Raising a 2-RDM bound without knowing the answer: the valence electrons of the radical N=[As] with its N–As bond stretched to 3.30 Å

The radical AsHN (SMILES N=[As]), with its N–As bond stretched from 1.65 to 3.30 Å. It lies in the xy plane. Bond lengths in Å: N–H 1.01. We keep 11 electrons in 9 atom-centred combinations of ROHF/def2-SVP orbitals of the doublet, and freeze the other 30. They are 1 = sp(N→H), 2 = s(H), 3 = s(As), 4 = p(N), 5 = sp(N), 6 = pz(As), 7 = p(As), 8 = pz(N), 9 = p′(As).

H = Σ h_pq E_pq + ½ Σ (pq|rs)(E_pq E_rs − δ_qr E_ps), where E_pq = a_p†a_q + b_p†b_q, and a and b annihilate up and down electrons. Our bounds are for this finite model, defined by these rounded integrals, with h_pq = h_qp, (pq|rs) = (qp|rs) = (rs|pq) and all others zero. Repulsion integrals under 3 were replaced by their mean field. All energies are in millihartree.
h11 = −4595, h22 = −3108, h33 = −3146, h44 = −4169, h55 = −4462, h66 = −2614, h77 = −2627, h88 = −4251, h99 = −2726, h12 = −427, h14 = 18, h15 = −180, h17 = 2, h19 = −4, h23 = −7, h24 = 14, h25 = −195, h27 = −2, h29 = −16, h34 = −6, h35 = 4, h37 = −2, h39 = −185, h45 = 66, h47 = −5, h49 = 9, h57 = −3, h59 = −19, h68 = −5
(11|11) = 960, (11|22) = 535, (11|33) = 151, (11|44) = 692, (11|55) = 619, (11|66) = 147, (11|77) = 147, (11|88) = 717, (11|99) = 164, (22|22) = 782, (22|33) = 128, (22|44) = 406, (22|55) = 347, (22|66) = 125, (22|77) = 125, (22|88) = 406, (22|99) = 135, (33|33) = 449, (33|44) = 160, (33|55) = 171, (33|66) = 393, (33|77) = 397, (33|88) = 157, (33|99) = 396, (44|44) = 674, (44|55) = 632, (44|66) = 155, (44|77) = 155, (44|88) = 629, (44|99) = 174, (55|55) = 755, (55|66) = 165, (55|77) = 165, (55|88) = 661, (55|99) = 187, (66|66) = 385, (66|77) = 344, (66|88) = 153, (66|99) = 343, (77|77) = 392, (77|88) = 153, (77|99) = 346, (88|88) = 729, (88|99) = 170, (99|99) = 390
(12|12) = 19, (14|14) = 71, (15|15) = 39, (18|18) = 72, (24|24) = 7, (25|25) = 14, (28|28) = 5, (36|36) = 85, (37|37) = 86, (39|39) = 84, (45|45) = 103, (48|48) = 35, (58|58) = 110, (67|67) = 22, (69|69) = 22, (79|79) = 23
(11|12) = 11, (11|13) = 4, (11|15) = 53, (11|17) = 3, (11|19) = 7, (11|34) = 4, (11|35) = −3, (11|39) = 28, (11|49) = 6, (11|68) = −3, (22|12) = 40, (22|15) = 34, (22|19) = 3, (22|23) = −3, (22|25) = −56, (22|29) = −4, (22|37) = −4, (22|39) = 20, (22|59) = 3, (33|14) = −4, (33|15) = −6, (33|24) = −3, (33|25) = 6, (33|45) = −14, (33|49) = 3, (33|59) = −8, (44|12) = −7, (44|13) = 3, (44|15) = 24, (44|19) = 4, (44|25) = 19, (44|34) = 4, (44|35) = −3, (44|39) = 31, (44|49) = 3, (44|59) = 3, (55|12) = −27, (55|15) = −44, (55|25) = 48, (55|34) = 3, (55|35) = −4, (55|37) = 3, (55|39) = 35, (66|14) = −4, (66|15) = −6, (66|24) = −3, (66|25) = 6, (66|45) = −13, (66|59) = −6, (77|14) = −4, (77|15) = −6, (77|24) = −3, (77|25) = 6, (77|45) = −13, (77|59) = −6, (88|12) = −11, (88|13) = 3, (88|15) = 23, (88|19) = 4, (88|25) = 21, (88|34) = 3, (88|35) = −3, (88|39) = 30, (88|49) = 3, (88|68) = −3, (99|14) = −5, (99|15) = −8, (99|24) = −4, (99|25) = 7, (99|39) = 3, (99|45) = −18, (99|59) = −6
(12|15) = 8, (12|25) = −7, (14|24) = 5, (14|45) = 48, (15|25) = −15, (18|28) = 3, (18|58) = 49, (24|45) = 8, (28|58) = 7, (35|39) = −3, (36|58) = 4, (39|45) = −6, (39|49) = −4, (39|59) = 3, (45|49) = 3

We want a good lower bound on the energy E of the lowest doublet, and will compare with a trial state only at the end. The variational 2-RDM (two-electron reduced density matrix) lower bound, or bootstrap, is a semidefinite program. Its unknowns are the one- and two-body moments (expectation values), and it minimizes ⟨H⟩ under conditions that the true state meets. The moments that it finds, the minimizer, need not be those of any state. They can be taken real, and averaged over spin rotations and the changes of orbitals' signs that leave H unchanged. For an open shell, averaging over rotations makes the program smaller but the bound weaker. We start with the sum rules ⟨N⟩ = 11, ⟨E_pq N⟩ = 11⟨E_pq⟩ and ⟨S²⟩ = ¾, and with ⟨O†O⟩ ≥ 0 for every O that removes two electrons (the P condition), adds two (Q) or moves one (G). At each step we try further conditions, going on to larger ones, up to a limit, if none gains much. We shortlist them by their results, and from that list keep the cheapest that gains at least three quarters as much as the best.

For orbital 1, say, α1 = a1†a1, β1 = b1†b1, α1′ = 1 − α1, n1 = E11, m1 = 2 − n1, q1 = n1 − 1, S1 is its spin, and s1 projects on single occupation. Numbers are computed in floating point unless they are called proved. Proved bounds are rounded outwards. Unproved energies and gains can be off by 1 in their last digit, as we round them so that they add up. Working uses the printed numbers, an expectation value given without working uses the unrounded moments, and a 0 may be a small number rounded.

Step 1. P, Q and G give −23591.047. We show a few of the moments, rounded, in units of 10⁻⁴.
moment | meaning | minimizer
q1 | excess electrons in sp(N→H) | 1903
q2 | excess electrons in s(H) | −1903
m5 | holes in sp(N) | 236
q1q2 | excess electrons in sp(N→H) times excess electrons in s(H) | −4198
q4q9 | excess electrons in p(N) times excess electrons in p′(As) | −231
m5q9 | holes in sp(N) times excess electrons in p′(As) | 119
S4·S9 | spin correlation of p(N) and p′(As) | −5938
S7·S8 | spin correlation of p(As) and pz(N) | −4582
S1·S2 | spin correlation of sp(N→H) and s(H) | −4316
E21 | an electron from sp(N→H) to s(H) | 9517
E21² | a pair from sp(N→H) to s(H) | 3743
E94 | an electron from p(N) to p′(As) | −2782

Erdahl's T1 condition is ⟨O†O + OO†⟩ ≥ 0 for any sum O of products of three annihilators. The three-body terms cancel. T2 is like T1, but for products of a creator followed by two annihilators. The negative eigenvalues of the whole T1 matrix, over spin orbitals, add up to −7548 in those units, with most weight on products of the orbitals 489 (13%), 469 (8%), 789 (7%) and 479 (6%). Those of T2 add up to −43040, led by 4†49 (5%), 9†49 (4%), 4†46 (3%) and 4†48 (3%).

To find the numbered tests, we scan thousands of simple inequalities at the minimizer, and pick a few that it breaks, favouring short ones with a large estimated gain.

(1) This tests the spins and occupations of sp(N→H), s(H) and pz(N) with the T2 operators u = b1†a1a2, v = b4†a2a4 and w = b8†a2a8, writing (u,v) for ⟨u†v + vu†⟩.
(u,u) = ⟨α1β1′α2 + α1′β1α2′⟩ = ⟨β1 − α1β1 + α1α2 − β1α2⟩ = 5952 − 3062 + 12 − 2889 = 13
(v,v) = ⟨α2α4β4′ + α2′α4′β4⟩ = ⟨β4 + α2α4 − α2β4 − α4β4⟩ = 5094 + 1930 − 2237 − 285 = 4502
(w,w) = ⟨α2α8β8′ + α2′α8′β8⟩ = ⟨β8 + α2α8 − α2β8 − α8β8⟩ = 5018 + 1867 − 2199 − 67 = 4619
(u,v) = ⟨a1†b4†b1a4⟩ = −296
(u,w) = ⟨a1†b8†b1a8⟩ = −329
(v,w) = ⟨−a4†b8†b4a8⟩ = 1568
For O = 20u + v + w, (O,O) = 400(13) + 4502 + 4619 + 40(−296) + 40(−329) + 2(1568) = −7543, which is impossible.

(2) X = α1 + α2 − α5′ takes integer values, so X(X − 1) ≥ 0.
⟨½X(X − 1)⟩ = ⟨α5′ + α1α2 − α1α5′ − α2α5′⟩ = 118 + 12 − 81 − 55 = −6, which is impossible.

T2′ extends T2 by letting each of its two squares add its own single annihilators, on any of the same orbitals, to O. Braces limit O to some orbitals. Three sets in braces give the orbitals for each of O's three factors. Doublet or quartet limits O to that spin. We can ask that a few orbitals have a positive reduced density matrix, with only the electron numbers and spins that the other orbitals can complete. Its higher moments are new unknowns, shared with any other condition on those orbitals.
A condition's cost is its number of Lagrange multipliers: one for an equation or inequality, and r(r + 1)/2 for each spin block with r rows, which makes 10044 for P, Q and G. Its least eigenvalue is that of its matrix at the current minimizer, in the moments' units, with a row for each distinct product of operators. Its gain is the rise in the bound when we add it and solve again. A density matrix has a row for each allowed state. Higher moments are chosen to make the least eigenvalue as large as possible, even where kept conditions share them.
To search for good orbitals for a type of condition, we estimate the gains of many choices, solve with up to three of the most promising, and list the best. Other candidates may just take the orbitals of a numbered test. In all we solve with 13 conditions, and list 8.
condition | cost | least eigenvalue | gain
(2) alone | 1 | – | 0.038
(1) with any coefficients | 6 | −19 | 0.264
density matrix of {1,2,5} | 105 | −2.3 | 1.196
T2 on {1,4,8}†{2}{1,4,8} | 216 | −45 | 0.551
T2′ on {1,2,5} | 606 | −38 | 1.070
T2′ on {1,2,5,9}†{1,4}{2,4} | 819 | −61 | 1.169
quartet T2 on {1,2,4,5}†{1,4,5,9}{2,4,5,9} | 820 | −48 | 1.030
T1 on {1,2,4,5,8} | 875 | −63 | 2.260
We keep T1 on {1,2,4,5,8}, and the bound rises to −23588.787.

Step 2. From here on we mostly pick moments that have changed a lot, or that a test below depends on.
moment | meaning | last minimizer | minimizer
s9 | p′(As) singly occupied | 9637 | 9639
S4·S6 | spin correlation of p(N) and pz(As) | −3743 | −3555
S4·S9 | spin correlation of p(N) and p′(As) | −5938 | −6113
S7·S8 | spin correlation of p(As) and pz(N) | −4582 | −4332
E21 | an electron from sp(N→H) to s(H) | 9517 | 9523

The negative eigenvalues of T1 add up to −7316, led by 489 (14%), 469 (10%), 479 (10%) and 789 (5%). Those of T2 add up to −42487, led by 4†49 (5%), 9†49 (4%), 4†48 (3%) and 4†46 (3%).

(3) W = 3 S4·S9 − 5 S7·S9 vanishes unless p′(As) has an unpaired electron. If only orbital 4 has one too, W ≥ −9/4, and if only 7 has, W ≥ −5/4. If both have, W is −½ in the quartet and −3 or 4 in the doublets. So W ≥ −3 s9.
⟨3 s9 + 3 S4·S9 − 5 S7·S9⟩ = 3(9639) + 3(−6113) − 5(2388) = −1362, which is impossible.

(4) The spin of p(N) can't pair fully with pz(As), p(As) and p′(As) at once. They have spin j ≤ 3/2, and its product with a spin ½ is at least −(j + 1)/2. So S4·(S6 + S7 + S9) ≥ −(5/4) s4.
⟨(5/4) s4 + S4·S6 + S4·S7 + S4·S9⟩ = (5/4)(9652) + (−3555) + (−3436) + (−6113) = −1039, which is impossible.

(5) This tests the spins and occupations of p(N), pz(N) and p′(As) with the T2 operators u = a8†a4a9, v = b6†a9b9 and w = b8†b4a9.
(u,u) = ⟨α4α8′α9 + α4′α8α9′⟩ = ⟨α8 − α4α8 + α4α9 − α8α9⟩ = 5009 − 3319 + 450 − 1748 = 392
(v,v) = ⟨β6′α9β9 + β6α9′β9′⟩ = ⟨β6 − β6α9 − β6β9 + α9β9⟩ = 4995 − 1699 − 3284 + 186 = 198
(w,w) = ⟨β4β8′α9 + β4′β8α9′⟩ = ⟨β8 − β4β8 + β4α9 − β8α9⟩ = 5009 − 3319 + 4526 − 3287 = 2929
(u,v) = ⟨−a8†b9†b6a4⟩ = 395
(u,w) = ⟨a4†b8†b4a8⟩ = −1571
(v,w) = ⟨−b8†b9†b6b4⟩ = −473
For O = 2u − v + w, (O,O) = 4(392) + 198 + 2929 − 4(395) + 4(−1571) − 2(−473) = −2223, which is impossible.

We solve with 23 conditions, and list 12. From a long list like this one we also drop some at random, but never the best of all.
condition | cost | least eigenvalue | gain
(4) alone | 1 | – | 0.035
T2 on {6,8}†{9}{4,9} | 24 | −520 | 0.379
density matrix of {4,7,9} | 105 | −32 | 0.299
density matrix of {1,2,5} | 105 | −0.69 | 0.161
(3) for every choice of orbitals | 504 | – | 0.043
quartet T2 on {1,2,4,5}†{1,4,6,9}{2,4,6,9} | 820 | −35 | 0.464
T1 on {4,5,6,8,9} | 875 | −619 | 1.025
density matrix of {4,6,7,9} | 944 | −11 | 0.711
density matrix of {4,6,8,9} | 944 | −17 | 1.108
T1 on {1,2,4,5,8,9} | 2695 | −514 | 1.475
quartet T2 on {1,2,6,8,9}†{2,4,8}{1,3,4,7,8,9} | 2850 | −187 | 0.963
T2′ on {4,6,8,9} | 2928 | −867 | 0.983
The last addition has cut the gain of the density matrix of {1,2,5} from 1.196 to 0.161. We keep the density matrix of {4,6,8,9}, and the bound rises to −23587.679.

Step 3.
moment | meaning | last minimizer | minimizer
S1·S9 | spin correlation of sp(N→H) and p′(As) | −450 | −499
S5·S9 | spin correlation of sp(N) and p′(As) | −45 | −50
S7·S8 | spin correlation of p(As) and pz(N) | −4332 | −2281
S8·S9 | spin correlation of pz(N) and p′(As) | −2307 | −4084
E74 | an electron from p(N) to p(As) | 550 | 819

The negative eigenvalues of T1 add up to −6077, led by 469 (10%), 678 (9%), 478 (7%) and 489 (6%). Those of T2 add up to −35834, led by 4†49 (4%), 4†46 (4%), 4†47 (3%) and 4†48 (3%).

(6) X = α1 + α2 + α9 − α5′ − 1 takes integer values, so X(X − 1) ≥ 0.
⟨½X(X − 1)⟩ = ⟨1 − α1 − α2 + 2 α5′ − α9 + α1α2 − α1α5′ + α1α9 − α2α5′ + α2α9 − α5′α9⟩ = 10000 − 5970 − 4047 + 2(100) − 5011 + 30 − 75 + 2845 − 48 + 2154 − 91 = −13, which is impossible.

(7) This tests the spins and occupations of pz(As), p(As) and pz(N) with the T2 operators u = a7†a6a8 and v = b7†b6a8.
(u,u) = ⟨α6α7′α8 + α6′α7α8′⟩ = ⟨α7 − α6α7 + α6α8 − α7α8⟩ = 5010 − 3330 + 904 − 1750 = 834
(v,v) = ⟨β6β7′α8 + β6′β7α8′⟩ = ⟨β7 − β6β7 + β6α8 − β7α8⟩ = 5010 − 3330 + 4079 − 3271 = 2488
(u,v) = ⟨a6†b7†b6a7⟩ = −1652
For O = 3u + 2v, (O,O) = 9(834) + 4(2488) + 12(−1652) = −2366, which is impossible.

We solve with 9 conditions, and list 7.
condition | cost | least eigenvalue | gain
(6) alone | 1 | – | 0.025
(7) with any coefficients | 3 | −187 | 0.073
density matrix of {6,7,8} | 105 | −32 | 0.114
T2′ on {1,2,9} | 606 | −36 | 0.491
density matrix of {1,2,5,9} | 944 | −0.99 | 1.731
T1 on {1,2,3,4,5,9} | 2695 | −62 | 1.032
T2 on {1,2,5,9}†{2,4,9}{1,4,5,9} | 3906 | −65 | 1.526
We keep the density matrix of {1,2,5,9}, and the bound rises to −23585.948.

Step 4.
moment | meaning | last minimizer | minimizer
q4q9 | excess electrons in p(N) times excess electrons in p′(As) | −213 | −193
S1·S9 | spin correlation of sp(N→H) and p′(As) | −499 | −338
S7·S8 | spin correlation of p(As) and pz(N) | −2281 | −2801
E21 | an electron from sp(N→H) to s(H) | 9519 | 9526
E47E94 | electrons from p(As) to p(N) and from p(N) to p′(As) | −2774 | −3411

The negative eigenvalues of T1 add up to −5699, led by 469 (11%), 467 (8%), 477 (8%) and 499 (7%). Those of T2 add up to −32866, led by 4†49 (4%), 4†46 (4%), 7†49 (3%) and 4†48 (3%).

(8) This tests the amplitude for moving an electron from p(As) to p′(As) with the T2′ operators u = b9†a7b7, v = β4′a7 and w = α9′a7.
(u,u) = ⟨α7β7β9′ + α7′β7′β9⟩ = ⟨β9 + α7β7 − α7β9 − β7β9⟩ = 47
(v,v) = ⟨β4′α7 + β4′α7′⟩ = ⟨1 − β4⟩ = 4939
(w,w) = ⟨α7α9′ + α7′α9′⟩ = ⟨1 − α9⟩ = 4997
(u,v) = ⟨−b9†b7 + b9†b7β4⟩ = 581
(u,w) = ⟨−b9†b7 + b9†b7α9⟩ = −5
(v,w) = ⟨1 − β4 − α9 + β4α9⟩ = 3979
For O = 5u − v + w, (O,O) = 25(47) + 4939 + 4997 − 10(581) + 10(−5) − 2(3979) = −2707, which is impossible.

The stability condition is ⟨[O†, [H, O]]⟩ ≥ 0 for every combination O of the E_pq, which keeps N and S and so can't lower the energy.
We solve with 13 conditions, and list 10.
condition | cost | least eigenvalue | gain
(8) alone | 1 | – | 0.064
(8) for every choice of orbitals | 504 | – | 0.064
T1 on {1,2,4,5,7,9} | 2695 | −420 | 0.539
stability condition | 3321 | – | 0.000
T2 on {1,2,5,9}†{2,4,9}{1,4,5,9} | 3906 | −46 | 0.424
quartet T2 on {1,2,4,6,7,9} | 4095 | −415 | 0.239
T2′ on {4,6,7,8,9}†{4,7,9}{4,6,7,9} | 4120 | −720 | 0.427
T2′ on {4,6,8,9}†{4,6,7,9}{4,7,8,9} | 6073 | −603 | 0.412
T1 on {1,2,3,4,5,7,9} | 6958 | −423 | 0.785
T2′ on {1,2,4,5,8} | 10455 | −44 | 1.395
We keep T2′ on {1,2,4,5,8}, and the bound rises to −23584.553.

Step 5.
moment | meaning | last minimizer | minimizer
S4·S9 | spin correlation of p(N) and p′(As) | −4677 | −5052
S6·S8 | spin correlation of pz(As) and pz(N) | −4772 | −4951
S7·S8 | spin correlation of p(As) and pz(N) | −2801 | −1832
E21 | an electron from sp(N→H) to s(H) | 9526 | 9536
E94 | an electron from p(N) to p′(As) | −2430 | −2478

The negative eigenvalues of T1 add up to −7145, led by 469 (13%), 678 (12%), 478 (8%) and 789 (7%). Those of T2 add up to −42789, led by 4†49 (4%), 4†46 (4%), 4†47 (3%) and 4†48 (3%).

(9) This tests the amplitude for moving an electron from p(As) to p′(As) with the T2 operators u = b8†a6b7, v = b4†a7b7, w = b8†b6a7 and x = b4†b7a9.
(u,u) = ⟨α6β7β8′ + α6′β7′β8⟩ = ⟨β8 + α6β7 − α6β8 − β7β8⟩ = 640
(v,v) = ⟨β4′α7β7 + β4α7′β7′⟩ = ⟨β4 − β4α7 − β4β7 + α7β7⟩ = 33
(w,w) = ⟨β6α7β8′ + β6′α7′β8⟩ = ⟨β8 + β6α7 − β6β8 − α7β8⟩ = 2719
(x,x) = ⟨β4′β7α9 + β4β7′α9′⟩ = ⟨β4 − β4β7 − β4α9 + β7α9⟩ = 1386
(u,v) = ⟨−a7†b8†b4a6⟩ = −299
(u,w) = ⟨−a6†b7†b6a7⟩ = 1652
(u,x) = ⟨a9†b8†b4a6⟩ = −119
(v,w) = ⟨−b7†b8†b6b4⟩ = −320
(v,x) = ⟨a9†a7β4 − a9†a7β7⟩ = −475
(w,x) = 0
For O = 6u + 4v − 3w + 2x, (O,O) = 36(640) + 16(33) + 9(2719) + 4(1386) + 48(−299) − 36(1652) + 24(−119) − 24(−320) + 16(−475) − 12(0) = −23017, which is impossible.

condition | cost | least eigenvalue | gain
(9) alone | 1 | – | 0.076
T2 on {4,8}†{6,7}{7,9} | 126 | −506 | 0.266
density matrices of {3,4,7}, {4,7,9}, {6,7,8} and {7,8,9} | 420 | −49 | 0.540
T2 on {4,6,7,8,9} | 9150 | −844 | 0.603
T2′ on {4,6,7,8,9}†{4,7,8,9}{6,7,8,9} | 9150 | −987 | 0.633
T2′ on {4,6,7,8,9} | 10455 | −1087 | 0.642
T2′ on {1,4,6,7,8,9} | 30201 | −1115 | 0.869
all of T1 | 32490 | −555 | 1.377
We keep all of T1, and the bound rises to −23583.176.

We stop here, at our limit of five steps.

How much is still missing? The bound has risen by 7.871, while the sum of T2's negative eigenvalues, in units of 10⁻³, has gone from −4304 to −208. But that sum can't see what T2 itself misses, so a small one doesn't mean a small gap. To know, we need an upper bound.
A configuration lists the number of electrons in each orbital. The upper bound comes from a trial state, here the lowest doublet eigenvector, at −23581.356. Its main configurations, with their weights rounded down, are 112121111 55.3%, 202121111 30.0%, 022121111 11.3%, 112221110 0.58%, 112021112 0.29%, 112111112 0.29%. So the gap was 9.691 and is now 1.820, with 81% of it closed.

These five additions cost 45708. Leaving out each addition in turn would lose 0.000, 0.147, 0.134, 1.206 and 1.377. So T1 on {1,2,4,5,8} could now be dropped. For comparison, P, Q and G would leave 3.903 with all of T1 at a cost of 32490, or 0.259 with all of T2′ at a cost of 332028.

For the member of the multiplet with Sz = S, which S₊ annihilates, instead of the average over rotations, P, Q and G alone would cost 29151 and leave an energy gap of 7.318.

For the conditions that we kept, the Lagrange multipliers write H as a constant plus terms with nonnegative expectation values (a sum-of-squares certificate, too long to print). Rounding them and the trial state, checking in exact arithmetic and rounding the result outwards proves −23583.177 ≤ E ≤ −23581.356.
Evaluating the certificate in the trial state shows where the remaining gap is, rounded so as to add up: 0.353 in Q, 0.719 in G, 0.062 in the density matrix of {4,6,8,9}, 0.102 in the density matrix of {1,2,5,9}, 0.173 in T2′ on {1,2,4,5,8} and 0.411 in all of T1. The other conditions have under 0.001 each.